Proving the ground-state spin of a square of two-orbital ions with nine electrons as the hopping varies

The cluster has eight orbitals and nine electrons, with model parameters in eV:
- ions A, B, C and D: orbitals a and b at ε = 0, with b raised by 0.5; U = 3, J = 0.7
Each atom has Σ εᵢnᵢ + U Σ nᵢ↑nᵢ↓, plus Kanamori's (U − 5J/2)nᵢnⱼ − 2J Sᵢ·Sⱼ + J(c†ᵢ↑c†ᵢ↓cⱼ↓cⱼ↑ + h.c.) for each pair of its orbitals. The hopping −t Σσ (c†ᵢσ cⱼσ + h.c.) has t = 0.6 for A(a)–B(a), B(a)–C(a), C(a)–D(a) and A(a)–D(a).

Let H(λ) be this Hamiltonian with every hopping multiplied by λ. E(S) is the finite model's lowest energy with nine electrons and total spin S. Which spin is lowest at each point of 0.2 ≤ λ ≤ 1.2?

Lower bounds are rounded down (after a tiny safety margin that can shift even round values), intervals where the spin is proved are rounded inwards, and those that contain a crossing outwards. Percentages come from the printed intervals.

Values on a grid prove nothing in between, but each E is a minimum of functions linear in λ, and so is concave. It therefore lies above the chord through any two lower bounds, between their points, and below the straight line ⟨H(λ)⟩ of any one trial state, whose slope is that state's hopping energy per unit λ. The lower bounds below come from verified Cholesky factorizations (the numbers of multiplets are 1344 for S = 3/2, 216 for S = 5/2 and eight for S = 7/2; 25 s in all), and the lines from the lowest state at each point, rounded upwards.

λ | E(3/2) ≥ | line above E(3/2) | E(5/2) ≥ | line above E(5/2) | E(7/2) ≥ | line above E(7/2) | other spins ≥
0.2 | 9.9934 | 10.2122 − 1.0936λ | 9.9750 | 10.2086 − 1.1675λ | 9.9599 | 10.2001 − 1.1999λ | 10.0142
0.5 | 9.6226 | 10.299 − 1.3525λ | 9.6051 | 10.2555 − 1.3005λ | 9.5999 | 10.2001 − 1.1999λ | 9.6772
0.54 | 9.5679 | 10.3146 − 1.3825λ | 9.5527 | 10.2655 − 1.3197λ | 9.5519 | 10.2001 − 1.1999λ | 9.6271
0.7 | 9.3374 | 10.3862 − 1.498λ | 9.3352 | 10.3161 − 1.4011λ | 9.3599 | 10.2001 − 1.1999λ | 9.4128
0.73 | 9.2921 | 10.401 − 1.5189λ | 9.2929 | 10.3277 − 1.4173λ | 9.3239 | 10.2001 − 1.1999λ | 9.3681
0.8 | 9.1841 | 10.4373 − 1.5663λ | 9.1923 | 10.3575 − 1.4563λ | 9.2399 | 10.2001 − 1.1999λ | 9.2594
1.2 | 8.5083 | 10.6715 − 1.8025λ | 8.5616 | 10.6026 − 1.7007λ | 8.7599 | 10.2001 − 1.1999λ | 8.5671

The lines above E(3/2) from λ = 0.8 and 1.2 meet at λ ≈ 0.99153, at a height of 8.8843. The nearest rival chord, under E(5/2), is at 8.8903 there and clears both ends too, so S = 3/2 on that whole interval. Between λ = 0.7 and 0.54, the chord under E(7/2) minus the line 10.3161 − 1.4011λ above E(5/2) goes from 0.02457 to −0.007606, which gives S = 5/2 from 0.7 down to 0.578. Between λ = 0.8 and 0.73, the chord under E(5/2) minus the line 10.4373 − 1.5663λ above E(3/2) goes from 0.00804 to −0.001001, which gives S = 3/2 from 0.8 down to 0.738. The points were chosen one at a time, each near the middle of a long stretch that was still open. Using every interval's chords and the lines from its two ends, they decide this much:

point added | proved | share of the range left open
0.2 and 1.2 | S = 7/2 on (0.2, 0.26); S = 3/2 on (1.07, 1.2) | 81%
0.5 | S = 7/2 on (0.2, 0.517); S = 5/2 on (0.554, 0.559); S = 3/2 on (1.03, 1.2) | 51%
0.8 | S = 7/2 on (0.2, 0.528); S = 5/2 on (0.554, 0.607); S = 3/2 on (0.758, 1.2) | 18%
0.7 | S = 7/2 on (0.2, 0.533); S = 5/2 on (0.554, 0.715); S = 3/2 on (0.735, 1.2) | 4.1%
0.54 | S = 7/2 on (0.2, 0.543); S = 5/2 on (0.549, 0.715); S = 3/2 on (0.735, 1.2) | 2.6%
0.73 | S = 7/2 on (0.2, 0.5434); S = 5/2 on (0.5481, 0.7195); S = 3/2 on (0.7236, 1.2) | 0.88%

The octet and the sextet cross somewhere in 0.5434 ≤ λ ≤ 0.5481. At λ = 0.54 their lines' slopes are −1.1999 and −1.3197, so raising λ favours the sextet. The sextet and the quartet cross somewhere in 0.7195 ≤ λ ≤ 0.7236. At λ = 0.73 their lines' slopes are −1.4173 and −1.5189, so raising λ favours the quartet.